Spin conditions in density-matrix bounds: hydroxyborane (H₂BOH) with its H1–B–O–H3 dihedral at 110°, (4e, 4o)

The model geometry is planar Cs, with these bond lengths in Å: B–O 1.35; B–H1 1.20; B–H2 1.21; O–H3 0.96. Angles: H1–B–O 117°, H2–B–O 121°, H3–O–B 114°. Dihedral: H1–B–O–H3 180°. From there the two halves turn rigidly about B–O, until the dihedral H1–B–O–H3 is 110°. H is the Coulomb Hamiltonian of 4 electrons in the 4 natural orbitals of a CASSCF/def2-SVP solution, averaged equally over triplet and singlet, with 6 inner orbitals kept full. This finite model is defined by its integrals in double precision, and its lower bounds say nothing about the continuum.

Orbitals (main atomic weights):
1: σ(B–O); O 2p 67%, B 2p 19%
2: mixed; O 2p 33%, B 2p 23%, H1 1s 22%
3: B 2p
4: σ*(B–O); B 2p 32%, B 2s 21%, O 2s 11%, non-valence 24%

The determinant Φ with occupations |2110⟩ and unpaired spins up lies at −101.0256 hartree. E is H's lowest triplet eigenvalue, in millihartree (mEh) from there, and −E will be called the correlation energy. How much does each way of imposing the spin tighten the lower bound, and can the bounds order the triplet and the singlet of this H?

Energy bounds are rounded outwards (lower ones down, upper ones up). The gaps and percentages that follow come from the printed numbers, and are rounded up where marked ≤.

⟨H⟩ is linear in the one- and two-electron density matrices (the moments), so its minimum under conditions that every state obeys is a lower bound, here certified in interval arithmetic. The minimizing moments are called the optimum. With annihilators a, occupations n = a†a and their total N, ⟨B†B⟩ ≥ 0 for any linear combination B of monomials aa (D), a†a† (Q) or a†a (G). For aaa (T1) or a†aa (T2), the three-electron terms cancel in ⟨B†B + BB†⟩ ≥ 0. T2′ is ⟨B†B + CC†⟩ ≥ 0, where C is of type a†aa and B adds single annihilators to it.

Full CI (15 triplet functions) gives a state Ψ with the leading weights |2110⟩ 0.994, |0112⟩ 0.0051, |1111⟩ 0.00067 and occupations 1.989, 1.000, 1.000, 0.011. Ψ proves E ≤ −15.322 and is numerically exact, so a lower bound's gap to that is its own slack. The lowest singlet (led by |2200⟩ 0.993, |0202⟩ 0.0052) is at most −218.133 and the lowest quintet (led by |1111⟩ 1.00) is at most 1072.6.

With only ⟨X(N − 4)⟩ = 0, for X = 1 or a†a, every spin is admitted, so the singlet caps the bound at −218.133. ⟨X(S_z − 1)⟩ = 0 admits every S ≥ 1. ⟨S²⟩ = 2 on spin-averaged moments admits mixtures, such as 2/3 singlet and 1/3 quintet (2/3×0 + 1/3×6 = 2). Those trial states give 2/3×(−218.133) + 1/3×1072.6 ≈ 212.1, which is above E, so this mixture does no harm. One can also fix ⟨S²⟩ together with any S_z of the triplet. In the top component, S_z = 1, which is Ψ's and has 3 ↑ and 1 ↓ electrons, ⟨S₋S₊⟩ = 2 − 1×2 = 0, so ⟨XS₊⟩ = 0 as well.

Lower bounds on E, with gaps over the correlation energy:
imposed | moments | DQG | DQG+T1 | DQG+T1+T2′ | seconds | ⟨S²⟩ at DQG
no spin | 86 | −219 (1329%) | −219 (1329%) | −219 (1329%) | 0.02/0.03/0.1 | 0.00
S², averaged | 86 | −18.36 (20%) | −15.342 (0.13%) | −15.323 (≤ 0.0066%) | 0.05/0.06/0.2 | 2.00
S_z = 1 alone | 198 | −15.323 (≤ 0.0066%) | −15.323 (≤ 0.0066%) | −15.323 (≤ 0.0066%) | 0.09/0.1/0.3 | 2.00
S², S_z = 0 | 198 | −18.29 (19%) | −15.324 (≤ 0.014%) | −15.323 (≤ 0.0066%) | 0.08/0.1/0.3 | 2.00
S², S_z = 1, S₊ | 198 | −15.323 (≤ 0.0066%) | −15.323 (≤ 0.0066%) | −15.323 (≤ 0.0066%) | 0.07/0.09/0.3 | 2.00

The top component closes 99.97% of the averaged DQG gap. In a true triplet, the projection theorem gives that component's n↑, n↓ = n/2 ± 1/2 ⟨s·S⟩ for an orbital with occupation n and spin s. At the DQG optima (uncertified):
orbital | n↑, n↓ in Ψ | top component | averaged n | averaged ⟨s·S⟩ | implied n↑, n↓
1 | 0.995, 0.994 | 0.995, 0.994 | 1.984 | 0.008 | 0.996, 0.988
2 | 1.000, 0.000 | 1.000, 0.000 | 1.015 | 0.993 | 1.004, 0.011
3 | 1.000, 0.000 | 1.000, 0.000 | 0.985 | 0.992 | 0.989, −0.004
4 | 0.006, 0.005 | 0.006, 0.005 | 0.016 | 0.007 | 0.012, 0.005
No triplet has n₂↑ = 1.004 or n₃↓ = −0.004.

With averaged moments, the DQG optimum violates T1, for example on orbitals 1 [σ(B–O)], 2 [mixed] and 4 [σ*(B–O)]. For B = a₄↑a₂↓a₁↑ (braces are anticommutators), {B†, B} = n₁↑n₂↓n₄↑ + (1−n₁↑)(1−n₂↓)(1−n₄↑) = 1 − n₁↑ − n₂↓ − n₄↑ + n₁↑n₂↓ + n₁↑n₄↑ + n₂↓n₄↑ has the rounded mean 0.000 in the averaged Ψ, but −0.002 in that optimum.

The singlet is bounded with averaged moments and ⟨S²⟩ = 0. With the top component's bounds and the two trial energies, that encloses its height above the triplet.
conditions | singlet ≥ | at least | at most
DQG | −218.298 | −218.298 − (−15.322) = −202.976 | −218.133 − (−15.323) = −202.810
DQG+T1 | −218.138 | −218.138 − (−15.322) = −202.816 | −218.133 − (−15.323) = −202.810
DQG+T1+T2′ | −218.134 | −218.134 − (−15.322) = −202.812 | −218.133 − (−15.323) = −202.810
DQG proves that the singlet is the lower of the two in these orbitals, and the last rung pins the splitting to a width of 0.002, or 0.00099% of the trial energies' difference.